Blume–Emery–Griffiths model on the square lattice, with J₁, J₂, J₃, K₁ and D

The infinite square lattice consists of the integer points (x, y), with metric R² = x² + y². Each site has a spin S = 0 or ±1, and H = Σ J SᵢSⱼ + Σ K Sᵢ²Sⱼ² + Σ D Sᵢ², counting each pair once, with couplings labelled by symmetry class.

class | R² | example | pairs per site
1 | 1 | (0,0) to (1,0) | 2
2 | 2 | (0,0) to (1,1) | 2
3 | 4 | (0,0) to (2,0) | 2

Bound the ground-state energy per site, E₀, for (J₁, J₂, J₃, K₁, D) = (3, −1, 1, 3, 1), (20, 9, 1, 3, 6), (4, 3, −2, 3, −1), (−4, 1, 1, 1, 3), (8, 4, 1, −7, 4), (−10, 3, 4, −2, 9) and (6, 3, 2, 4, −3).

With spatial averages Q = ⟨S²⟩, C = ⟨SᵢSⱼ⟩ and X = ⟨Sᵢ²Sⱼ²⟩, the energy per site is E = 2J₁C₁ + 2J₂C₂ + 2J₃C₃ + 2K₁X₁ + DQ. An inequality that holds in every state of a small cluster can be averaged over all the cluster's symmetry images. That makes it a linear constraint on these moments in any configuration, periodic or not. Below, a, b, c, … are the values on a cluster's sites, in order, and brackets give the classes of their pairs. Each step adds a constraint that the last optimum violates, and minimizes E again. The steps were picked from a wider search, with the final certificate known.

For (3, −1, 1, 3, 1), E = Q + 6C₁ − 2C₂ + 2C₃ + 6X₁. Term by term, E ≥ −10 at the moments (Q, C₁, C₂, C₃, X₁) = (0, −1, 1, −1, 0).
On the pair a (0,0), b (1,1) [in class 2], the integer N = b−a has ⟨N⟩ = 0 and ⟨N²⟩ = 2Q − 2C₂, so N(N−1) ≥ 0 gives L₁ = Q − C₂ ≥ 0. It was −1 at the last optimum; now linear programming gives E ≥ −9 at (1, −1, 1, −1, 0).
On (0,0), (1,0) [in class 1], ab + a²b² ≥ 0 in all 3² states, so L₂ = C₁ + X₁ ≥ 0. It was −1; now E ≥ −3 at (1, −1, 1, −1, 1).
On the right triangle a (0,0), b (2,0), c (1,1) [ac, bc in class 2; ab in 3], (2c−a−b)(2c−a−b−1) ≥ 0 gives L₃ = 3Q − 4C₂ + C₃ ≥ 0. It was −2; now E ≥ −2 at (1, −1, 1/2, −1, 1).
On the sites of L₃, a² + b² + 2ab − ac − bc ≥ 0 in all 3³ states, so L₄ = Q − C₂ + C₃ ≥ 0. It was −1/2; now E ≥ −1 at (1, −1, 2/3, −1/3, 1).
On (0,0), (1,0), (2,0) [ab, bc in 1; ac in 3], a² + c² + ab + 2ac + bc ≥ 0 in all 3³ states, so L₅ = Q + C₁ + C₃ ≥ 0. It was −1/3, but (1, −2/3, 2/3, −1/3, 2/3) still reaches −1.
On the sites of L₂, −a² − b² + a²b² ≥ −1 in all 3² states, so L₆ = 1 − 2Q + X₁ ≥ 0. It was −1/3; now E ≥ −3/4 at (3/4, −1/2, 1/2, −1/4, 1/2).
On the sites of L₃, ab − ac − bc ≥ −1 in all 3³ states, so L₇ = 1 − 2C₂ + C₃ ≥ 0. It was −1/4; now E ≥ −2/3 at (2/3, −1/3, 1/3, −1/3, 1/3).
On the square a (0,−1), b (−1,0), c (1,0), d (0,1) [ab, ac, bd, cd in 2; ad, bc in 3], N = b+c−a−d has ⟨N⟩ = 0 and ⟨N²⟩ = 4Q − 8C₂ + 4C₃, so N(N−1) ≥ 0 gives L₈ = Q − 2C₂ + C₃ ≥ 0. It was −1/3; now E ≥ −1/2 at (1/2, 0, 0, −1/2, 0).
The certificate is E + 1/2 = 5L₂ + L₅ + (1/2)L₆ + L₈ + (1/2)X₁, in which no term is negative. From above, a search of periodic cells suggests S = −1 where x − y ≡ 0 mod 4; S = +1 for 2; otherwise S = 0 (4-site cell). Per cell SᵢSⱼ sums to 0 over 8, 0 over 8 and −4 over 8 pairs, which matches the optimum, so E₀ = −1/2.
Relative to the ordering energy (a uniformly random configuration’s energy minus this one’s), 10/3 + 1/2 = 23/6, the gap went 248%, 222%, 65%, 39%, 13%, 13%, 6.5%, 4.3%, 0, and dropping one constraint reopens it to 130% (L₂), 13% (L₅), 13% (L₆) or 4.3% (L₈). For general couplings the multipliers are 2J₁ − J₂ − 2J₃ on L₂, J₂ + 2J₃ on L₅, (2J₃ − D)/2 on L₆, −J₂ on L₈ and (2J₂ + 2J₃ + 4K₁ + D − 4J₁)/2 on X₁. Varying J₃ alone, the proof holds for 1/2 ≤ J₃ ≤ 7/2. Below 1/2 the structure is beaten by S = −1 where x + y ≡ 0 mod 2; otherwise S = +1 (2-site √2×√2 cell), with moments (1, −1, 1, 1, 1).

For (20, 9, 1, 3, 6), E = 6Q + 40C₁ + 18C₂ + 2C₃ + 6X₁. With L₁ to L₈, E ≥ −50 at (0, −1, −1, 1, 1).
On the sites of L₂, a² + b² − 2a²b² ≥ 0 in all 3² states, so L₉ = Q − X₁ ≥ 0. It was −1; now E ≥ −46 at (1, −1, −1, 0, 1).
On (0,0), (1,0), (0,1) [ab, ac in 1; bc in 2], 2a² + b² + c² + 2ab + 2ac + 2bc − a²b² − a²c² ≥ 0 in all 3³ states, so L₁₀ = 2Q + 2C₁ + C₂ − X₁ ≥ 0. It was −2; now E ≥ −16 at (1/2, 0, −1, −1/2, 0).
On the sites of L₁₀, b² + c² + ab + ac + 2bc ≥ 0 in all 3³ states, so L₁₁ = Q + C₁ + C₂ ≥ 0. It was −1/2; now E ≥ −14 at (2/3, −1/3, −1/3, −1/3, 1/3).
On the square a (0,0), b (1,0), c (0,1), d (1,1), add these lines, whose means follow the arrows:
  a² + b² + c² + d² → 4Q
  2(ab + ac + bd + cd) → 8C₁
  2(ad + bc) → 4C₂
Over 3⁴ states the least sum is 0, so L₁₂ = Q + 2C₁ + C₂ ≥ 0. It was −1/3; now E ≥ −28/3 at (1, −2/3, 1/3, −1/3, 1).
On the sites of L₅, a² + 2b² + c² + 2ab + 2ac + 2bc − a²b² − b²c² ≥ 0 in all 3³ states, so L₁₃ = 2Q + 2C₁ + C₃ − X₁ ≥ 0. It was −2/3; now E ≥ −8 at (2/3, −1/3, 0, −1/3, 1/3).
The certificate is E + 8 = 8L₆ + 18L₁₂ + 2L₁₃. Take S = −1 where x + y ≡ 0 mod 2; otherwise S = +1 (2-site √2×√2 cell). Per cell SᵢSⱼ sums to −4 over 4, 4 over 4 and 4 over 4 pairs, and the moments are (1, −1, 1, 1, 1), so E₀ = −8.
Relative to the ordering energy, 20/3 + 8 = 44/3, the gap went 286%, 259%, 55%, 41%, 9.1%, 0, and dropping one constraint reopens it to 41% (L₆), 41% (L₁₂) or 9.1% (L₁₃). The simpler choice of S = 0 everywhere has moments (0, 0, 0, 0, 0), so the certificate's nonzero term is L₆ = 1, and it lies 8·1 = 8 above the lower bound.

For (4, 3, −2, 3, −1), E = −Q + 8C₁ + 6C₂ − 4C₃ + 6X₁. With L₁ to L₁₃, E ≥ −15/2 at (1/2, 0, −1/2, 1, 0).
On (0,0), (2,0) [in class 3], (a−b)(a−b−1) ≥ 0 gives L₁₄ = Q − C₃ ≥ 0. It was −1/2; now E ≥ −11/2 at (1/2, 0, −1/2, 1/2, 0).
The certificate is E + 11/2 = (11/2)L₆ + 4L₁₁ + 2L₁₂ + 4L₁₄ + (1/2)X₁. Take S = −1 at (0,0); S = +1 at (1,1); otherwise S = 0, with periods (2,0), (0,2) (4-site 2×2 cell). Per cell SᵢSⱼ sums to 0 over 8, −4 over 8 and 4 over 8 pairs, which matches the optimum, so E₀ = −11/2.
Relative to the ordering energy, 2 + 11/2 = 15/2, the gap went 27%, 0, and dropping one constraint reopens it to 73% (L₆), 13% (L₁₁), 6.7% (L₁₂) or 27% (L₁₄). As C₁ = −L₁₁ + L₁₂, any configuration within ε of E₀ has −(1/4)ε ≤ C₁ ≤ (1/2)ε.

For (−4, 1, 1, 1, 3), E = 3Q − 8C₁ + 2C₂ + 2C₃ + 2X₁. With L₁ to L₁₄, E ≥ −12 at (0, 1, −1, −1, 0).
On the sites of L₂, (a−b)(a−b−1) ≥ 0 gives L₁₅ = Q − C₁ ≥ 0. It was −1; now E ≥ −7 at (1, 1, −1, −1, 1).
On the sites of L₅, (a−2b+c)(a−2b+c−1) ≥ 0 gives L₁₆ = 3Q − 4C₁ + C₃ ≥ 0. It was −2; now E ≥ −7/2 at (1/2, 1/2, −1, 1/2, 0).
On the sites of L₂, −ab + a²b² ≥ 0 in all 3² states, so L₁₇ = −C₁ + X₁ ≥ 0. It was −1/2; now E ≥ −10/3 at (2/3, 1/3, −1, −2/3, 1/3).
On the sites of L₁, a² + b² + 2ab ≥ 0 in all 3² states, so L₁₈ = Q + C₂ ≥ 0. It was −1/3; now E ≥ −3 at (1, 1, −1, 1, 1).
On a (−1,0), b (0,0), c (1,0), d (0,1) [ab, bc, bd in 1; ad, cd in 2; ac in 3], −3ab + 2ac + 2ad − 3bc − 3bd + 2cd + a²b² + b²c² + b²d² ≥ −2 in all 3⁴ states, so L₁₉ = 2 − 9C₁ + 4C₂ + 2C₃ + 3X₁ ≥ 0. It was −6; now E ≥ −21/23 at (5/23, 2/23, −5/23, −7/23, 2/23).
On the sites of L₅, a² + 2b² + c² − 2ab + 2ac − 2bc − a²b² − b²c² ≥ 0 in all 3³ states, so L₂₀ = 2Q − 2C₁ + C₃ − X₁ ≥ 0. It was −3/23; now E ≥ −3/4 at (1/4, 1/4, −1/4, 1/4, 1/4).
On the centred square a (0,−1), b (−1,0), c (0,0), d (1,0), e (0,1), add:
  2c² + a² + b² + d² + e² → 6Q
  −3(ac + bc + cd + ce) → −12C₁
  2(ab + ad + be + de) → 8C₂
  2(ae + bd) → 4C₃
Over 3⁵ states the least sum is 0, so L₂₁ = 3Q − 6C₁ + 4C₂ + 2C₃ ≥ 0. It was −5/4; now E ≥ −1/3 at (2/3, 2/3, 1/6, 2/3, 2/3).
The certificate is E + 1/3 = (5/2)L₁₇ + (1/6)L₁₉ + L₂₀ + (1/3)L₂₁. Take S = −1 where x − y ≡ 0, 1 mod 6; S = +1 for 3, 4; otherwise S = 0 (6-site cell). Per cell SᵢSⱼ sums to 4 over 12, 2 over 12 and −4 over 12 pairs, and the moments are (2/3, 1/3, 1/6, −1/3, 1/3), so E₀ = −1/3.
Relative to the ordering energy, 26/9 + 1/3 = 29/9, the gap went 362%, 207%, 98%, 93%, 83%, 18%, 13%, 0, and dropping one constraint reopens it to 16% (L₁₇), 5.2% (L₁₉), 6.2% (L₂₀) or 13% (L₂₁). The simpler choice of S = 0 everywhere has moments (0, 0, 0, 0, 0), so the certificate's nonzero term is L₁₉ = 2, and it lies (1/6)·2 = 1/3 above the lower bound.

For (8, 4, 1, −7, 4), E = 4Q + 16C₁ + 8C₂ + 2C₃ − 14X₁. With L₁ to L₂₁, E ≥ −58/3 at (1, −1/6, −2/3, −2/3, 1).
On the sites of L₃, ab + ac + bc ≥ −1 in all 3³ states, so L₂₂ = 1 + 2C₂ + C₃ ≥ 0. It was −1; now E ≥ −56/3 at (1, −1/3, −1/3, −1/3, 1).
On the sites of L₂₁, add:
  4c² + a² + b² + d² + e² → 8Q
  2(ac + bc + cd + ce) → 8C₁
  2(ab + ad + be + de) → 8C₂
  2(ae + bd) → 4C₃
  −(a²c² + b²c² + c²d² + c²e²) → −4X₁
Over 3⁵ states the least sum is 0, so L₂₃ = 2Q + 2C₁ + 2C₂ + C₃ − X₁ ≥ 0. It was −2/3; now E ≥ −18 at (1, −1/2, 0, 0, 1).
The certificate is E + 18 = 6L₁₂ + L₁₃ + L₂₃ + 6(1 − Q) + 12(1 − X₁). Take S = −1 where 2x + y ≡ 0, 1 mod 4; otherwise S = +1 (4-site cell). Per cell SᵢSⱼ sums to −4 over 8, 0 over 8 and 0 over 8 pairs, which matches the optimum, so E₀ = −18.
Relative to the ordering energy, −32/9 + 18 = 130/9, the gap went 9.2%, 4.6%, 0, and dropping one constraint reopens it to 4.6% (L₁₃) or 4.6% (L₂₃). Dropping just L₁₂ costs nothing. For general couplings the multipliers are J₁ − 2J₃ on L₁₂, (J₁ − 2J₂ + 2J₃)/2 on L₁₃, (2J₂ + 2J₃ − J₁)/2 on L₂₃, J₁ + 2J₃ − D on (1 − Q) and −2J₃ − 2K₁ on (1 − X₁). Varying J₃ alone, the proof holds for 0 ≤ J₃ ≤ 4. Below 0 the structure is beaten by S = −1 where x + y ≡ 0 mod 2; otherwise S = +1 (2-site √2×√2 cell), with moments (1, −1, 1, 1, 1). Above 4 it is beaten by S = −1 where x − y ≡ 0, 1 mod 4; otherwise S = +1 (4-site cell), with moments (1, 0, 0, −1, 1).

For (−10, 3, 4, −2, 9), E = 9Q − 20C₁ + 6C₂ + 8C₃ − 4X₁. With L₁ to L₂₃, E ≥ −31/6 at (1, 2/3, 1/12, 1/3, 1).
On the square a (0,0), b (1,0), c (0,1), d (1,1) [ab, ac, bd, cd in 1; ad, bc in 2], N = a−b−c+d has ⟨N⟩ = 0 and ⟨N²⟩ = 4Q − 8C₁ + 4C₂, so N(N−1) ≥ 0 gives L₂₄ = Q − 2C₁ + C₂ ≥ 0. It was −1/4; now E ≥ −5 at (1, 1/2, 0, 0, 1).
The certificate is E + 5 = (4/3)L₆ + (16/3)L₂₀ + (4/3)L₂₁ + (2/3)L₂₄ + (11/3)(1 − Q). Take S = −1 where y ≡ 0, 1 mod 4; otherwise S = +1 (4-site cell). Per cell SᵢSⱼ sums to 4 over 8, 0 over 8 and 0 over 8 pairs, which matches the optimum, so E₀ = −5.
Relative to the ordering energy, 38/9 + 5 = 83/9, the gap went 1.8%, 0, and dropping one constraint reopens it to 1.8% (L₆), 33% (L₂₀), 14% (L₂₁) or 1.8% (L₂₄). As C₁ = 1/2 − (1/3)L₆ − (1/3)L₂₀ + (1/6)L₂₁ − (2/3)L₂₄ − (1/6)(1 − Q), any configuration within ε of E₀ has 1/2 − ε ≤ C₁ ≤ 1/2 + (1/8)ε.

For (6, 3, 2, 4, −3), E = −3Q + 12C₁ + 6C₂ + 4C₃ + 8X₁. With L₁ to L₂₄, E ≥ −114/23 at (12/23, −1/23, −5/23, −11/23, 1/23).
On the sites of L₂₁, add:
  2c² + a² + b² + d² + e² → 6Q
  3(ac + bc + cd + ce) → 12C₁
  2(ab + ad + be + de) → 8C₂
  2(ae + bd) → 4C₃
Over 3⁵ states the least sum is 0, so L₂₅ = 3Q + 6C₁ + 4C₂ + 2C₃ ≥ 0. It was −12/23; now E ≥ −17/4 at (1/2, 0, −1/8, −1/2, 0).
On a (0,0), b (1,0), c (2,0), d (0,1), e (1,1), f (2,1), add:
  2(ab + bc + be + de + ef) → 10C₁
  ae + bd + bf + ce → 4C₂
  2(ac + df) → 4C₃
  a²b² + a²d² + b²c² + c²f² + d²e² + e²f² → 6X₁
Over 3⁶ states the least sum is −2, so L₂₆ = 1 + 5C₁ + 2C₂ + 2C₃ + 3X₁ ≥ 0. It was −1/4; now E ≥ −4 at (1/2, 0, −1/4, −1/4, 0).
On a (−1,0), b (0,0), c (1,0), d (2,0), e (−1,1), f (0,1), g (1,1), k (2,1), add:
  −2(a² + d² + e² + k²) − 4(b² + c² + f² + g²) → −24Q
  4(bc + bf + cg + fg) + 3(ab + cd + ef + gk) → 28C₁
  4(bg + cf) + 2(af + be + ck + dg) → 16C₂
  2(ac + bd + eg + fk) → 8C₃
  4(b²c² + f²g²) + 3(a²b² + c²d² + e²f² + g²k²) + 2(a²e² + b²f² + c²g² + d²k²) → 28X₁
Over 3⁸ states the least sum is −16, so L₂₇ = 4 − 6Q + 7C₁ + 4C₂ + 2C₃ + 7X₁ ≥ 0. It was −1/2; now E ≥ −11/3 at (2/3, −1/3, 1/6, −1/3, 1/3).
The certificate is E + 11/3 = (1/3)L₂ + (1/3)L₂₅ + L₂₆ + (2/3)L₂₇. Take S = −1 where x − y ≡ 0 mod 3; S = +1 for 2; otherwise S = 0 (3-site cell). Per cell SᵢSⱼ sums to −2 over 6, 1 over 6 and −2 over 6 pairs, which matches the optimum, so E₀ = −11/3.
Relative to the ordering energy, 14/9 + 11/3 = 47/9, the gap went 25%, 11%, 6.4%, 0, and dropping one constraint reopens it to 1.2% (L₂), 3.2% (L₂₅), 2.1% (L₂₆) or 6.4% (L₂₇). For general couplings the multipliers are (10J₁ − 8J₂ − 11J₃ − 4K₁ − D)/3 on L₂, 6J₁ − 6J₂ − 6K₁ − 2D on L₆, (4J₁ − 2J₂ − 2J₃ − 4K₁ − D)/3 on L₂₅, 2J₃ − J₂ on L₂₆ and (5J₂ + 4K₁ + D − 4J₁ − J₃)/3 on L₂₇. Varying K₁ alone, the proof holds for 7/2 ≤ K₁ ≤ 4.

The searches whose results were kept took 0.8 s.